TE gap above band 2 of a rectangular photonic crystal of round holes, with plane group p2mg

Light in the plane of an infinite crystal obeys −∇·(∇H/ε) = (2πν)² H, for the field perpendicular to the plane, where ν is 1 over the vacuum wavelength. The cell is spanned by perpendicular vectors of lengths 1 and 1.5. With centres in fractional coordinates, ε = 1 in discs of radius 0.3 centred at (1/4, 0.8) and (3/4, 0.2); and ε = 12 elsewhere. Bound max ν₂(k) and min ν₃(k) over the Brillouin zone.

Bounds, including that on |k|, are rounded outwards (lower ones down, upper ones up). So are the percentages that bound gap/midgap, which come from the printed bounds on ν.

Wave vectors are listed in the reciprocal basis, so exp(2πi G·r) is periodic for integers G = (h, j), and |G|² = h² + (4/9)j². The discs fill f = 2×π×0.3²/1.5 ≈ 0.3770 of the cell. So 1/ε has mean 0.4289 and Fourier coefficients (11/12) × f F S, where F = 2J₁(x)/x at x = 2π|G| × radius, and S is the mean of exp(−2πi G·r) over the centres. These are the first few, with each entry calculated from unrounded values:

G | G² | x | F | S | coefficient
(0, 1) | 4/9 | 1.26 | 0.815 | 0.309 | 0.0871
(1, 0) | 1 | 1.88 | 0.617 | 0 | 0
(1, 1) | 13/9 | 2.27 | 0.482 | 0.951 | 0.1584
(0, 2) | 16/9 | 2.51 | 0.393 | −0.809 | −0.1099
(1, 2) | 25/9 | 3.14 | 0.181 | 0.588 | 0.0368
(2, 0) | 4 | 3.77 | 0.013 | −1 | −0.0046
(0, 3) | 4 | 3.77 | 0.013 | −0.809 | −0.0037

Write [g] for a function's matrix in the kept plane waves. Ritz's method, with [1/ε], gives upper bounds. By Cauchy–Schwarz, multiplication by a positive g is at least the operator that is [1/g]⁻¹ on those waves and 0 on the rest. Apply that to g = 1/ε − 1/c, with a constant c > 12. The omitted waves then decouple and see ε = c. So replacing [1/ε] by 1/c + [1/g]⁻¹ gives lower bounds, so long as each omitted wave has |k + G|² ≥ cν².

For example, at k = (0, 1/2) keep the two waves with |k + G|² = 1/9, the next having 1. The better standing wave puts 0.3770 − 0.0950 of its squared gradient in the discs, so its Ritz value is ν² ≈ (1/9)×(0.2820/1 + 0.7180/12), and ν₁ ≤ 0.195. For ν = 0.109, c ≈ 84.17, and the replacement's smaller eigenvalue is 1/c + 1/(0.2820×1.0120 + 0.7180×13.995) ≈ 0.1087, at least ν²/|k|² ≈ 0.1069. So ν₁ ≥ 0.109 there.

Symmetry and time reversal leave 1/4 of the zone, a quadrilateral with corners Γ = (0, 0), Y = (0, 1/2), X = (1/2, 0) and S = (1/2, 1/2). There |k| ≤ 0.601, so c = (least omitted |G| − 0.601)²/0.38², rounded down, serves up to ν = 0.38. The usual inverse rule, [ε]⁻¹, is the limit c → ∞, which has no such guarantee. Where a coarse search puts the edges:

waves | next G² | c | ν₂ at (1/4, 0) | ν₃ at S | ν₃ by the inverse rule | time
19 | 40/9 | 15.7 | [0.224, 0.311] | [0.240, 0.389] | 0.284 | 8 ms
61 | 13 | 62.5 | [0.239, 0.268] | [0.283, 0.323] | 0.287 | 11 ms
199 | 388/9 | 246 | [0.2403, 0.2503] | [0.287, 0.307] | 0.288 | 61 ms
599 | 128 | 794 | [0.2406, 0.2461] | [0.288, 0.300] | 0.289 | 0.8 s

With 599 waves, the symmetry points and corners have:

k | vacuum ν² | ν₂ | ν₃
Γ | 0, 4/9 (×2) | [0.232, 0.239] | [0.310, 0.322]
Y | 1/9 (×2), 1 (×2) | [0.148, 0.155] | [0.349, 0.358]
X | 1/4 (×2), 25/36 (×4) | [0.192, 0.198] | [0.310, 0.320]
S | 13/36 (×4) | [0.200, 0.205] | [0.288, 0.300]

The quadratic form is convex in k. So on a triangle, the top Ritz value in the centre's two lowest states is greatest at a corner, and bounds ν₂ from above. Five triangles give ν₂ ≤ 0.282:

corners | its ν there
Γ, Y, (1/4, 1/4) | 0.281, 0.187, 0.241
Γ, (1/4, 0), (1/4, 1/4) | 0.271, 0.263, 0.246
(1/4, 0), X, (1/4, 1/4) | 0.264, 0.263, 0.262
(1/4, 1/4), Y, S | 0.229, 0.210, 0.282
(1/4, 1/4), X, S | 0.269, 0.260, 0.252

For ν₃, take the lower-bound form, replace it by its tangent in k at the centre, and add a large penalty, of rank two, on its own two lowest states there. The least eigenvalue is then at most ν₃², and concave in k, so it's least at a corner. Five triangles give ν₃ ≥ 0.242:

corners | its ν there
Γ, Y, (1/4, 1/4) | 0.277, 0.342, 0.299
Γ, X, (1/4, 1/4) | 0.281, 0.242, 0.308
(1/4, 1/4), Y, (1/4, 1/2) | 0.304, 0.344, 0.310
(1/4, 1/4), (1/4, 1/2), S | 0.306, 0.310, 0.257
(1/4, 1/4), X, S | 0.285, 0.285, 0.258

Now bisect the worst cell repeatedly, each half keeping its parent's bound if that is better.

triangles | max ν₂ ≤ | min ν₃ ≥ | gap/midgap ≥ | time
2 + 2 | 0.375 | 0.148 | not proved | 0.8 s
5 + 5 | 0.282 | 0.242 | not proved | 2.6 s
20 + 20 | 0.256 | 0.284 | 10.3% | 10 s
80 + 80 | 0.247 | 0.286 | 14.6% | 37 s

So 0.247 < ν < 0.286 has no TE mode. Conversely ν₂ ≥ 0.2406 at (1/4, 0) and ν₃ ≤ 0.300 at S, which encloses both edges and limits the ratio to 22.0%. Before rounding, the cutoff's uncertainty in those two levels makes up 88% of the enclosures' combined width. Those two Ritz states hold 93% and 79% of their electric energy where ε = 12.

TM modes fill this gap: band 4 runs from below 0.234 at S to above 0.329 at Γ.

With 293 waves and other sizes:

radius | max ν₂ | min ν₃
0.255 | [0.225, 0.230] | [0.251, 0.265]
0.285 | [0.234, 0.242] | [0.273, 0.290]
0.315 | [0.247, 0.259] | [0.299, 0.320]
0.345 | [0.269, 0.293] | [0.331, 0.357]

Raising ε anywhere lowers every frequency, so 0.259 < ν < 0.273 stays free of TE modes even if each radius errs independently by up to 0.015.